Choosing moments to bound the energy of a C₁₂H₁₀ hydrocarbon with one pentagon and one hexagon in the Hubbard model

The molecule is C₁₂H₁₀, with the SMILES C=C1C=CC(=C2C=CC=C2)C=C1. Its 12 carbons, numbered in that order, have one π orbital each, and the 13 bonds are 1–2–…–10, 11–12, 2–12, 5–11 and 6–10. The Hamiltonian is H = −t Σ hᵢⱼ + U Σ nᵢ↑nᵢ↓, where hᵢⱼ = Σσ (c†ᵢσ cⱼσ + h.c.) hops along a bond. Here t = 1 and U = 1, so energies are in units of t.

E₀ is the lowest energy of this finite lattice model with 12 π electrons. Which of 10 families of constraints raise a lower bound on it most cheaply?

Bounds are rounded outwards (lower ones down, upper ones up), and in the table of candidates, shares between 1.5% and 2% are rounded down. Unless stated otherwise, gaps and percentages come from the printed numbers.

The Hückel levels are −2.310, −1.965, −1.372, −1, −0.618, −0.584, 0.061, 1, 1.115, 1.618, 1.801 and 2.255, so 12 free electrons close a shell below a gap of 0.645, at a total of −15.70. With the interaction, the best determinant found gives E₀ ≤ −12.6378, and a Lanczos vector of spin 0 over 853,776 determinants gives E₀ ≤ −12.8394. Their difference, 0.2016, serves as the correlation energy.

A ground state makes the matrix ⟨A†B⟩ positive semidefinite for A, B in any list of operators, and has ⟨A†(Σnᵢ − 12)⟩ = 0, so the least ⟨H⟩ under these conditions is a lower bound. The first list has 1, cᵢσ, nᵢ, nᵢ↑nᵢ↓, cᵢ↑cᵢ↓, the spins Sᵢ and their adjoints. Averaging over spin rotations and the four permutations of the atoms that preserve H leaves 250 unknown moments, and the bound is −15.3729. No state has the optimal moments found. They make atom 2 empty, single and double with probabilities p₀ = 0.000, p₁ = 1.000 and p₂ = 0.000, for which Cauchy–Schwarz limits √(⟨h₁₂⟩² + ⟨h₂₃⟩² + ⟨h₂,₁₂⟩²) to √(8p₁)(√p₀ + √p₂) = 0.00, yet they have √(1.448² + 0.945² + 0.945²) = 1.97.

At atom 2 the equations of motion are
  [c₂↑, H] = −c₁↑ − c₃↑ − c₁₂↑ + n₂↓c₂↑,
  [n₂↓c₂↑, H] = n₂↓c₂↑ − (n₂↓c₁↑ − S⁻₂c₁↓ + c†₁↓c₂↑c₂↓) − (n₂↓c₃↑ − S⁻₂c₃↓ + c†₃↓c₂↑c₂↓) − (n₂↓c₁₂↑ − S⁻₂c₁₂↓ + c†₁₂↓c₂↑c₂↓).
They suggest some of these 10 candidates, each taken together with adjoints, spin-rotated images and i ↔ j:
- Hubbard operators: nᵢ↓cᵢ↑ on the 12 atoms
- singlet pairs: cᵢ↑cⱼ↓ − cᵢ↓cⱼ↑ on the 13 bonds
- triplet pairs: cᵢ↑cⱼ↑ on the 13 bonds
- spin-dressed electrons: Sᶻᵢcⱼ↑ + S⁻ᵢcⱼ↓ on the 13 bonds
- pair-dressed holes: c†ⱼ↓cᵢ↑cᵢ↓ on the 13 bonds
- spin-3/2 operators: S⁺ᵢcⱼ↓ on the 13 bonds
- spin twists: Sᵢ×Sⱼ on the 13 bonds
- distant spin dressings: Sᶻᵢcₖ↑ + S⁻ᵢcₖ↓ on the 17 pairs i, k two bonds apart
- distant charge dressings: nᵢcₖ↑ on the 17 pairs i, k two bonds apart
- three-site density matrices: ρ ⪰ 0 on the 17 connected triples

Each round tries every candidate left. The table gives the share of the remaining gap that it closes, and in brackets the moments that it adds. Of those that close at least 2% and a third of the round's largest share, the best per added moment is kept. A row ends when its family is kept, and too large means over 3500 moments. Nothing tried in round 6 reaches 2%, so we stop there. Figures for sets whose bounds aren't printed use unrounded values.

candidate | round 1 | round 2 | round 3 | round 4 | round 5 | round 6
Hubbard operators | 90% (98)
singlet pairs | 38% (111) | 0% (96) | 0% (96) | 0% (96) | 3% (69) | 0.3% (69)
triplet pairs | 0% (32) | 0% (32) | 0% (32) | 0% (32) | 0% (22) | 0% (22)
spin-dressed electrons | 0% (261) | 59% (350)
pair-dressed holes | 48% (246) | 8% (343) | 9% (538) | 9% (748) | 29% (650)
spin-3/2 operators | 0% (176) | 0% (160) | 5% (96) | 1% (68) | 0% (68) | 0% (68)
spin twists | 0% (32) | 0% (32) | 1% (32) | 0% (32) | 0.1% (22) | 0% (22)
distant spin dressings | 0% (360) | 49% (454) | 56% (702)
distant charge dressings | 1.6% (355) | 21% (449) | 14% (734) | 12% (960) | 14% (909) | too large
three-site density matrices | 62% (652) | 21% (602) | 15% (504) | 10% (470)

round | added | moments | largest block | seconds for the kept set | E₀ ≥ | gap/correlation energy
1 | Hubbard operators | 348 | 16 | 0.1 | −13.0806 | 120%
2 | spin-dressed electrons | 698 | 31 | 0.6 | −12.9393 | 50%
3 | distant spin dressings | 1400 | 48 | 2.3 | −12.8835 | 22%
4 | three-site density matrices | 1870 | 48 | 6.6 | −12.8790 | 20%
5 | pair-dressed holes | 2520 | 63 | 14 | −12.8677 | 14%

The spin-dressed electrons work together with the Hubbard operators: they raise the bound by under 0.001 in round 1, but by 0.1413 in round 2. Once the Hubbard operators are in, the gain from three-site density matrices falls from 1.577 to 0.050. Leaving one family out of the final set multiplies its gap by 6.3 (Hubbard operators), 2.5 (spin-dressed electrons), 2.3 (distant spin dressings), 1.42 (three-site density matrices) and 1.40 (pair-dressed holes).

Here are some uncertified moments of the optima found, beside the symmetry-averaged trial state's. Spin correlations are left out where the energy needn't fix them yet.

moment | round 1 | round 2 | round 5 | trial state
⟨n₁⟩ | 0.861 | 0.798 | 0.774 | 0.758
⟨n₂⟩ | 0.973 | 0.967 | 0.970 | 0.971
⟨n₃⟩ | 0.945 | 0.935 | 0.928 | 0.924
⟨n₄⟩ | 0.987 | 0.985 | 0.987 | 0.989
⟨n₅⟩ | 0.927 | 0.906 | 0.896 | 0.890
⟨n₆⟩ | 1.061 | 1.061 | 1.070 | 1.077
⟨n₇⟩ | 1.081 | 1.121 | 1.127 | 1.132
⟨n₁↑n₁↓⟩ | 0.071 | 0.083 | 0.093 | 0.095
⟨n₂↑n₂↓⟩ | 0.202 | 0.203 | 0.206 | 0.209
⟨n₃↑n₃↓⟩ | 0.154 | 0.168 | 0.175 | 0.177
⟨n₄↑n₄↓⟩ | 0.186 | 0.197 | 0.204 | 0.209
⟨n₅↑n₅↓⟩ | 0.159 | 0.169 | 0.172 | 0.174
⟨n₆↑n₆↓⟩ | 0.217 | 0.238 | 0.254 | 0.264
⟨n₇↑n₇↓⟩ | 0.212 | 0.264 | 0.279 | 0.286
⟨h₁₂⟩ | 1.365 | 1.403 | 1.411 | 1.424
⟨h₂₃⟩ | 0.970 | 0.949 | 0.942 | 0.935
⟨h₃₄⟩ | 1.470 | 1.504 | 1.519 | 1.526
⟨h₄₅⟩ | 1.069 | 1.044 | 1.033 | 1.033
⟨h₅₆⟩ | 0.966 | 1.029 | 1.048 | 1.046
⟨h₆₇⟩ | 1.045 | 1.018 | 1.016 | 1.019
⟨h₇₈⟩ | 1.348 | 1.424 | 1.439 | 1.447
⟨S₁·S₂⟩ | – | −0.244 | −0.238 | −0.239
⟨S₂·S₃⟩ | – | −0.114 | −0.101 | −0.096
⟨S₃·S₄⟩ | – | −0.283 | −0.276 | −0.273
⟨S₄·S₅⟩ | – | −0.134 | −0.122 | −0.118
⟨S₅·S₆⟩ | – | −0.132 | −0.125 | −0.121
⟨S₆·S₇⟩ | – | −0.132 | −0.118 | −0.113

With the multipliers checked in interval arithmetic, the families kept give −12.8677 ≤ E₀ ≤ −12.8394. For other values of U, here is the bracket with the first list and Hubbard operators, and the share of it that one more family closes.

U | 2 | 4 | 8 | 16
E₀ ≤ | −10.449 | −7.112 | −4.040 | −2.101
E₀ ≥ | −11.178 | −8.499 | −5.503 | −3.088
singlet pairs | 0% | 0% | 0% | 0%
triplet pairs | 0% | 0% | 0% | 0%
spin-dressed electrons | 56% | 53% | 55% | 59%
pair-dressed holes | 6% | 6% | 5% | 2%
spin-3/2 operators | 0% | 0% | 0% | 0%
spin twists | 0% | 0% | 0% | 0%
distant spin dressings | 38% | 27% | 18% | 10%
distant charge dressings | 9% | 4% | 1% | 0.1%
three-site density matrices | 22% | 24% | 31% | 41%